Bose–Hubbard model on the trellis lattice at filling 3

Each site of the infinite trellis lattice (the 3.3.3.4.4 tiling, of ladders joined by zigzag bonds) holds any number of bosons, n = b†b. A site has 2 leg bonds, 1 rung bond and 2 zigzag bonds.
H = −Σ_leg K_ij − Σ_rung K_ij − ½ Σ_zigzag K_ij + Σ u_i, with K_ij = b_i†b_j + h.c. and u = 20n(n − 1).
Bound e, the lowest energy per site at mean density ⟨n⟩ = 3.

Bounds and percentage ranges are rounded outwards (lower ends down, upper ends up). Gaps and other percentages come from the printed numbers.

Anderson's bound writes H as a sum of overlapping cluster Hamiltonians h, each at least its lowest level. A chemical potential handles the density: replacing u by v = u − 90n shifts e by −270. Each h conserves N = Σ n, so small N can be diagonalized (levels at or near the minimum are rounded down, to certified floors). For the tail of large N, h is bounded by a sum of one-site floors, since ±K_ij ≤ n_i + n_j.
A leg bond has h = −K₁₂ + ¼(v₁ + v₂). On |3, 3⟩, |4, 2⟩, |5, 1⟩, |6, 0⟩ (symmetrized) it is [−75, −2√6, 0, 0; −2√6, −65, −√10, 0; 0, −√10, −35, −√6; 0, 0, −√6, 15]. For N = 0…6 the lowest levels are 0, −23.5, −45.385, −59.636, −71.091, −75.844, −77.0346. For whole n the floor is 5n² − 28.5n ≥ 5n − 55.5 on each end, so h ≥ 5N − 111, which is at least −76 from N = 7 on.
A rung bond has the same h as a leg bond.
A zigzag bond has 1/2 times the h of a leg bond.
So e ≥ 270 − 77.0346 + 1/2 × (−77.0346) − 38.5173 ≥ 115.930.

For the star of bonds around a site, let h be 0.67u − 66.4n at the centre, plus the mean of 0.18u − 18.1n − K over its 2 leg neighbours, plus 0.09u − 9n − 0.5K for its rung neighbour, plus the mean of 0.06u − 6.5n − 0.5K over its 2 zigzag neighbours. For N = 0…21 the lowest levels are 0, −66.415, −106.056, −119.368, −128.828, −137.946, −146.692, −152.688, −158.222, −163.267, −166.659, −169.918, −172.601, −174.923, −177.003, −178.811, −180.214, −181.193, −181.8721, −181.86, −181.514, −180.746, and none is below −179.580 from there to N = 26. For whole n the floor is 13.4n² − 81.8n ≥ 3n − 133.8 on the centre, 1.8n² − 11.35n ≥ 3n − 28.6 on each of 2 tips, 1.8n² − 11.3n ≥ 3n − 28.4 on one tip and 0.6n² − 4.1n ≥ 3n − 21 on each of 2 tips, so h ≥ 3N − 261.4, which is at least −180.4 from N = 27 on. The stars add up to H with u replaced by u − 100n, so e ≥ 300 − 181.8721 ≥ 118.127.

Trial states bound e from above. The best Gutzwiller product of one-site states that was found has probabilities P(0), P(1), … ≈ <0.001, <0.001, 0.081, 0.838, 0.080, 0.001, <0.001, … with |⟨b⟩| = 1.00. From its unrounded amplitudes, on-site energy 123.322 and hopping −3.966 give e ≤ 119.356. Products of clusters of 2 sites, holding all the rung bonds, give 119.224. Those of 3 sites, holding 2/3 of the leg bonds, give 119.177. Those of 4 sites, holding 1/2 of the leg bonds and all the rung bonds, give 119.073. A pair gas starts from n = 3 everywhere, with energy 120. Exciting a bond to (|4, 2⟩ + |2, 4⟩)/√2 costs Δ = 40, with matrix element τ = 2√6, 2√6 and √6 on leg, rung and zigzag bonds. Let ψ be the square root of a distribution that excites disjoint bonds with weight y² each, y = 0.11, 0.11 and 0.056. As ψ ≥ 0 and no off-diagonal element of H is positive, other hops can be dropped, and a bond that is excited with probability w adds at most w(Δ − 2τ/y). The monomer–dimer recursion gives w ≥ 0.01128, 0.01128 and 0.002900. With 1, 1/2 and 1 bonds per site that adds at most −0.968, so e ≤ 119.032.

In the table, a cluster's bonds first have equal weights within a class, each with its share of its ends. Then each u, n and bond gets its own weight. The chemical potential is optimized for every entry. Sectors up to the listed N (lower for a row's smaller clusters) are certified one by one, on symmetric states, which hold the lowest level by Perron–Frobenius. A star's rim is the bonds among its tips. Gaps from the reweighted bounds to 119.032 are relative to T = 1.76, the size of the retained hopping energy in the pair gas.
clusters | sites | N ≤ | states in the largest sector | e ≥ (equal) | e ≥ (reweighted) | gap | seconds
bonds | 2, 2, 2 | 24 | 13 | 115.930 | 115.930 | 176% | 0.3
triangles + rung bonds | 3, 2 | 25 | 182 | 116.657 | 116.778 | 128% | 1
4-rings + zigzag bonds | 4, 2 | 16 | 249 | 116.940 | 116.942 | 119% | 0.3
two triangles on one bond + rung bonds | 4, 2 | 16 | 489 | 116.963 | 116.980 | 117% | 0.6
stars | 6 | 28 | 69224 | 117.983 | 118.128 | 51% | 130
stars with their rims | 6 | 28 | 119288 | 117.843 | 118.128 | 51% | 320

Once averaged over the lattice's symmetries, a state has the same ⟨n⟩, ⟨u⟩ and ⟨K⟩ throughout each class, and reweighting exploits that. The optimum of the equally weighted stars has these uncertified averages:
part | averages | its best share of the class's u or K
α: 1 site of degree 5 | ⟨n⟩ = 3.00, ⟨u⟩ = 123.21 | 0.67
β: 2 sites of degree 1 | ⟨n⟩ = 3.00, ⟨u⟩ = 122.05 | 0.18
γ: 1 site of degree 1 | ⟨n⟩ = 3.00, ⟨u⟩ = 122.05 | 0.09
δ: 2 sites of degree 1 | ⟨n⟩ = 3.00, ⟨u⟩ = 121.22 | 0.06
2 leg bonds α–β | ⟨K⟩ = 2.42 | 1.00
1 rung bond α–γ | ⟨K⟩ = 2.42 | 1.00
2 zigzag bonds α–δ | ⟨K⟩ = 1.84 | 1.00
After reweighting, ⟨u⟩ = 122.75 on sites, ⟨K⟩ = 2.39 on leg bonds, ⟨K⟩ = 2.39 on rung bonds and ⟨K⟩ = 2.08 on zigzag bonds. Leaving the weights of n or of u unoptimized gives 118.007 or 117.983. With all weights free, also making equivalent sites agree on every P(n) up to n = 6 gives 118.129. At the reweighted optimum (118.128) the 6-site cluster has N = 18. Thus 118.129 ≤ e ≤ 119.032, and the Gutzwiller bound is too high by 18% to 70% of T.

With the hopping scaled by s, using reweighted two triangles on one bond + rung bonds:
s | e ≥ | Gutzwiller e ≤ | its largest |⟨b⟩|
1/4 | 119.812 | 120.000 | 0
1/2 | 119.239 | 120.000 | 0
3/4 | 118.283 | 119.990 | 0.41
5/4 | 115.391 | 118.138 | 1.19
3/2 | 113.577 | 116.599 | 1.29
2 | 109.483 | 112.969 | 1.39
As e is concave in s, the true hopping energy at s = 1 is at least (109.483 − 119.032)/1 = −9.549 and at most (119.032 − 119.812)/0.75 = −1.04.